Lowest level of a polyomino of 13 squares with attractive walls

· · · A ·
B C D E F
G H I J K
L M · · ·

In the union of these 13 unit squares, a particle has the energy ∫|∇ψ|² + ∮αψ², so that ∂ψ/∂n + αψ = 0 on the boundary. Here α = −1 on every wall. Bound the lowest eigenvalue λ, in the continuum. Then bound the probabilities of some well-occupied squares.

Bounds, including those on probabilities, are rounded outwards (lower ones down, upper ones up). Gaps and the probabilities' ranges come from the printed bounds.

A constant ψ gives λ ≤ (−1×18)/13 = −18/13. Along a straight run of squares, the energy per unit probability is at least the lowest level of an interval with the same length and end coefficients.

direction | runs | length | α at the ends | level ≥
along x | A | 1 | −1, −1 | −2.383
along x | BCDEF, GHIJK | 5 | −1, −1 | −1.026
along x | LM | 2 | −1, −1 | −1.440
along y | AEJ, BGL, CHM | 3 | −1, −1 | −1.170
along y | DI, FK | 2 | −1, −1 | −1.440

No square's two runs are cheaper than A's, so slicing gives λ ≥ −3.553.

From above, try a piecewise bilinear ψ with these corner values:

 ·  ·  · 19 19  ·
 0  0  1  4  5  6
 0  0  0  1  1  3
 0  0  0  1  1  3
 0  0  0  ·  ·  ·

Summed over A to M, ∫|∇ψ|² = (1264 + 0 + 4 + 52 + 76 + 88 + 0 + 0 + 6 + 0 + 24 + 0 + 0)/6 = 757/3 and ∫ψ² = (5602 + 0 + 4 + 106 + 310 + 550 + 0 + 0 + 12 + 36 + 156 + 0 + 0)/36 = 1694/9. The integral of ψ² is 2237/3 where α = −1. So λ ≤ −2220/847 ≤ −2.621.

Hersch's method gives each shared edge its own number p, and adds p∫ψ² over that edge to the energy on one side and −p∫ψ² on the other, which changes nothing in total. Each square then separates into intervals with these Robin coefficients at their ends (α at walls), and λ is at least the lowest square's level. The table gives each interval's two coefficients and its ground state, with rounded constants and coordinates measured within the square, and adds up the exact levels, each rounded down.

square | x ends: ground state | y ends: ground state | level ≥
A | (−1, −1): cosh(1.54x − 0.77) | (2.18, −1): sinh(0.853y + 0.41) | −2.383 − 0.728 = −3.111
B | (−1, −0.73): cosh(1.43(1−x) − 0.56) | (0.83, −1): cosh(1.03y + 1.1) | −2.045 − 1.057 = −3.102
C | (0.73, −1.37): cosh(1.42x + 0.57) | (0.76, −1): cosh(1.04y + 0.93) | −2.023 − 1.081 = −3.104
D | (1.37, −1.49): cosh(1.50x + 1.6) | (1.51, −1): sinh(0.928y + 0.72) | −2.240 − 0.862 = −3.102
E | (1.49, 0.69): cos(1.32x − 0.84) | (1.08, −2.18): cosh(2.20y + 0.54) | 1.754 − 4.833 = −3.079
F | (−0.69, −1): cosh(1.41x − 0.53) | (0.69, −1): cosh(1.05y + 0.79) | −2.001 − 1.107 = −3.108
G | (−1, −0.64): cosh(1.40(1−x) − 0.50) | (−0.04, −0.83): cosh(1.07y − 0.037) | −1.949 − 1.147 = −3.096
H | (0.64, −1.5): cosh(1.56x + 0.44) | (0.55, −0.76): cosh(0.820y + 0.81) | −2.424 − 0.674 = −3.098
I | (1.5, −0.5): sin(0.432x + 0.28) | (−1, −1.51): cosh(1.81y − 0.62) | 0.186 − 3.294 = −3.108
J | (0.5, −0.71): cosh(0.778x + 0.76) | (−1, −1.08): cosh(1.58y − 0.75) | −0.606 − 2.499 = −3.105
K | (0.71, −1): cosh(1.05x + 0.82) | (−1, −0.69): cosh(1.41(1−y) − 0.53) | −1.100 − 2.001 = −3.101
L | (−1, −0.36): cosh(1.30(1−x) − 0.28) | (−1, 0.04): cosh(1.19(1−y) + 0.034) | −1.693 − 1.416 = −3.109
M | (0.36, −1): cosh(1.12x + 0.33) | (−1, −0.55): cosh(1.36(1−y) − 0.43) | −1.247 − 1.860 = −3.107

Hence λ ≥ −3.111, set by A. Subdividing tightens this. Each row below uses the optimal p on its grid for the lower bound, and Rayleigh–Ritz with piecewise biquadratic functions for the upper one. Graded parts grow as 1:3:5:… from both ends.

parts per side | numbers p | functions | lower | upper | gap/(−upper) | time
1 | 17 | 71 | −3.108 | −3.064 | 1.4% | 9 ms
2 equal | 86 | 245 | −3.104 | −3.074 | 0.98% | 20 ms
4 graded | 380 | 905 | −3.0874 | −3.0801 | 0.24% | 40 ms
8 graded | 1592 | 3473 | −3.0831 | −3.0811 | 0.065% | 0.1 s
16 graded | 6512 | 13601 | −3.08179 | −3.08129 | 0.016% | 0.8 s

Add a potential ±v where the ground state has probability P. As a trial state it gives λ(±v) ≤ λ ± vP, so with λ ≤ −3.08129, Hersch's lower bounds on λ(+v) and λ(−v) confine P.

place | v | λ(+v) ≥ | λ(−v) ≥ | proved range of P | best trial state
A | 0.1 | −2.99201 | −3.17347 | 89.2% to 92.2% | 90.8%
E | 0.5 | −3.06501 | −3.10078 | 3.2% to 3.9% | 3.6%
F | 0.2 | −3.07605 | −3.08989 | 2.6% to 4.3% | 3.4%